Free energy of the spin-½ XXZ model on the dice lattice with two types of bond at T = 4

The infinite dice lattice has sites A, B and C in each cell (x,y). With a bare letter meaning cell 0, the bonds of type 1 are the translates of A–B, A–B(−1,0) and A–B(0,−1); those of type 2 are the translates of B–C, B–C(−1,0) and B–C(0,−1). Each site has Pauli matrices X, Y, Z, and H is the sum of −XᵢXⱼ − YᵢYⱼ − (1/2) ZᵢZⱼ over bonds of type 1 and −(1/2) XᵢXⱼ − (1/2) YᵢYⱼ − (1/4) ZᵢZⱼ over bonds of type 2. Bound f = −T ln tr e^(−H/T) per site.

Bounds are rounded outwards (lower ones down, upper ones up). Gaps and their scale Δ come from the printed numbers, and Δ is rounded up.

Cover the lattice with copies of a tile of N sites. The product of their Gibbs states gives Nf ≤ −T ln tr e^(−H_tile/T) + ⟨cut bonds⟩ (Gibbs–Bogoliubov). For a lower bound, put bonds related by H's symmetries in one class, and divide each coupling in the tile by the share of its class that the tiles keep. H is then the mean of that tiling's symmetric images, and as f is concave in H, Nf is at least the scaled tile's free energy.

The tile 1 = A, 2 = B, 3 = C has these levels, with Sᶻ = ΣZᵢ/2.
Sᶻ = ±1/2: on ↑↑↓, ↑↓↑, ↓↑↑, [−1/4, −1, 0; −1, 3/4, −2; 0, −2, 1/4] gives −1.820, −0.142, 2.712
Sᶻ = ±3/2: −3/4
With them unrounded, the trace is 2e^(0.45493) + 2e^(3/16) + 2e^(0.0356) + 2e^(−0.6780) ≈ 8.6523, and the cut bonds average zero, so f ≤ −2.8771. Scaling 1–2, 2–3 by 3 makes the trace 2e^(1.36478) + 2e^(9/16) + 2e^(0.1069) + 2e^(−2.034) ≈ 13.827, so f ≥ −3.5022.

These are the bounds from the tiles found to keep the most squared coupling, with times that leave out that search.
N | bonds kept | f ≥ | f ≤ | time
3 | 2 of 6 | −3.5022 | −2.8771 | 0.02 s
6 | 6 of 12 | −3.3157 | −2.9282 | 0.02 s
9 | 11 of 18 | −3.2266 | −2.9725 | 0.09 s
12 | 16 of 24 | −3.2066 | −2.9792 | 3 s

Now order the sites by y, then x, then letter. Give each a shield, a few earlier sites, and let h be its bonds to earlier sites. By strong subadditivity, f is at least the mean over sites of ⟨h⟩ − T[S(site and shield) − S(shield)]. Each term alone is at least −T ln λmax(R), where R is e^(−h/T) traced over the site.
A has the earlier neighbours B(−1,0), B(0,−1), and R has eigenvalues 2.000, 2.284 (×2), 2.480. Its shield then grows by C(−1,0), C(0,−1), B(1,−1).
B has the earlier neighbours A, C(−1,0), C(0,−1), and R has eigenvalues 2.041 (×2), 2.128 (×2), 2.229 (×2), 2.394 (×2). Its shield then grows by B(1,−1), C(1,−1).
C has the earlier neighbour B, and R = 2.033. Its shield then grows by C(1,−1), B(2,−1), B(1,−1), C(2,−1).
So −(4/3) ln(2.480 × 2.394 × 2.033) gives f ≥ −3.33. The Markov entropy decomposition instead minimizes that mean over density matrices that agree wherever their images under H's symmetries overlap, with shields grown to k sites. Its gap to the best tiling's f ≤ −2.9792 is given relative to Δ = 0.319, the most that the best lower bound lets f lie below −T ln 2.
k | unknown averages | f ≥ | gap/Δ | time
1 | 18 | −3.2002 | 69% | 0.2 s
2 | 20 | −3.1824 | 64% | 0.2 s
3 | 46 | −3.1515 | 54% | 0.2 s
4 | 145 | −3.0980 | 37% | 0.5 s
5 | 669 | −3.0911 | 35% | 3 s

These are some uncertified averages in the density matrices that attain those bounds, with a dash where none of them holds the sites.
average | k = 1 | k = 2 | k = 5
⟨XX⟩ on A, B | 0.274 | 0.276 | 0.220
⟨ZZ⟩ on A, B | 0.043 | 0.045 | 0.061
⟨XX⟩ on B, C | 0.216 | 0.178 | 0.126
⟨ZZ⟩ on B, C | 0.035 | 0.042 | 0.044
⟨XX⟩ on B(−1,0), B(0,−1) | 0.540 | 0.538 | 0.080
⟨XX⟩ on A, C(−1,0) | 0.472 | 0.355 | 0.057
⟨XX⟩ on C(−1,0), C(0,−1) | 0.546 | 0.067 | 0.020
⟨XX⟩ on B, C(1,−1) | – | 0.258 | 0.023

With translations as the only lattice symmetry, k = 4 gives −3.1011. For comparison, the high-temperature series −T ln 2 − (45/32)T⁻¹ + (9/16)T⁻² + (1131/1024)T⁻³ is no bound. It is set beside the bounds on f here.
T | k = 4 ≥ | tiles ≤ | series
16 | −11.177 | −11.147 | −11.176
8 | −5.714 | −5.655 | −5.710
4 | −3.098 | −2.979 | −3.072
2 | −1.991 | −1.747 | −1.811
1 | −1.670 | −1.265 | −0.432